Anharmonic zero-point energy of singlet HSiI

In dimensionless normal coordinates q ∈ ℝ³, without rotational and Coriolis terms, model singlet HSiI by H = Σωᵢ(pᵢ² + qᵢ²)/2 + V₃ + V₄ + 0.6Σqᵢ⁶, with pᵢ = −i∂ᵢ. In cm⁻¹, ω₁ = 2026 (Si–H stretch), ω₂ = 726 (bend) and ω₃ = 334 (Si–I stretch), and

V₃ = −207q₁³ + 178q₁q₂² − 19q₂³ − 23q₂²q₃ − 15q₃³,
V₄ = 27q₁⁴ − 87q₁²q₂² + 9.5q₂⁴ + 2.2q₂²q₃² + 0.93q₃⁴.

These are the leading terms, rounded, of a fit to B3LYP/def2-TZVPP gradients, and the sextic wall is added by hand. Bound the lowest eigenvalue E. All claims are about this model, not about experiment.

Bounds, including any figure marked "at least", are rounded outwards (lower ones down, upper ones up), and the threshold for t is rounded up. Widths and percentages come from the printed numbers.

The wall is needed. Without it, the potential along q = t(1, 1, 0) is 1376t² − 48t³ − 50.5t⁴, negative beyond t = 4.77, so a wave packet moved out there has arbitrarily low energy.

The harmonic ground state has energy 1543, plus ¾(27 + 9.5 + 0.93) + ¼(−87 + 2.2) = 6.8725 from V₄ and 3.375 from the wall. So E ≤ 1553.2475. At second order, V₃'s mean slopes lower this by 221.5²/4052 + 28.5²/1452 + 34²/668 = 14.40, and its three-quantum states by 7.93 (5.29 from q₁³). The result, 1530.92, is no bound.

For polynomials Wᵢ(q), ‖(∂ᵢ + Wᵢ)ψ‖² ≥ 0 says that pᵢ² ≥ ∂ᵢWᵢ − Wᵢ². So E ≥ L if the potential plus Σωᵢ(∂ᵢWᵢ − Wᵢ²)/2 − L is a sum of squares. A semidefinite program finds W and a Gram matrix of size 20, which are then made exact and checked. The slack is the distance from L to the best upper bound, 1531.85, relative to the 21.4 by which the harmonic state lies above that.

terms in Wᵢ | coefficients | L | slack | time
linear | 12 | 982.3 | 2570% | 100 ms
linear, and qᵢ², qᵢ³ | 18 | 1369.0 | 761% | 90 ms
any quadratic (without qᵢ³) | 30 | 1188.5 | 1600% | 100 ms
cubic in qᵢ and one other mode | 48 | 1528.6 | 15% | 100 ms
any cubic | 60 | 1528.8 | 14% | 200 ms

Ritz's method gives E ≤ 1539.21 with up to 2 quanta (10 states), 1531.94 with up to 4 quanta (35 states), 1531.87 with up to 6 quanta (84 states) and 1531.85 with up to 14 quanta (680 states).

The last certificate's largest terms are

W₁ ≈ 0.996q₁ − 0.1q₁² − 0.08 + 0.044q₂² − 0.024q₁q₂²
W₂ ≈ 0.993q₂ + 0.119q₁q₂ − 0.05q₁²q₂ − 0.028 − 0.025q₂²
W₃ ≈ 1.005q₃ − 0.071 − 0.043q₃² − 0.014q₂² + 0.007q₃³

To first order, −207q₁³ calls for 3·(−207)/6078 = −0.10 as the coefficient of q₁² in W₁; the optimum has −0.10. The dual program is a relaxation: it minimizes the energy over moments of q that obey just these inequalities. The next table gives the fall in L when one Wᵢ alone is kept linear, and uncertified moments for linear W / cubic W / the best Ritz state.

mode | loss | ⟨q⟩ | ⟨q²⟩ | ⟨q⁴⟩
1 (2026) | 280 | −0.027 / 0.110 / 0.107 | 0.780 / 0.532 / 0.527 | 14.90 / 0.77 / 0.86
2 (726) | 24 | 0.146 / 0.040 / 0.040 | 1.085 / 0.509 / 0.507 | 26.19 / 0.80 / 0.77
3 (334) | 7.7 | 0.081 / 0.098 / 0.095 | 0.567 / 0.506 / 0.502 | 1.82 / 0.77 / 0.75

Of the first row's slack, the second row (one-mode terms) removes 70%, and the fourth (those and pairs of modes) 99.41%. For this model of singlet HSiI, 1528.8 ≤ E ≤ 1531.85, a width of 0.20% of E. The harmonic value 1543 is too high by at least 11, and the second-order one is not excluded. With the wall raised from 0.6, the same methods give [1533.7, 1539.0] (width 5.3) at 1.8 and [1547, 1560] (width 13) at 6.

Gaps and ratios use the printed bounds unless stated. Intermediate decimals and uncertified values are each rounded from full precision. The final lower bound is the row 'any cubic', and needs its whole certificate, not just the terms printed.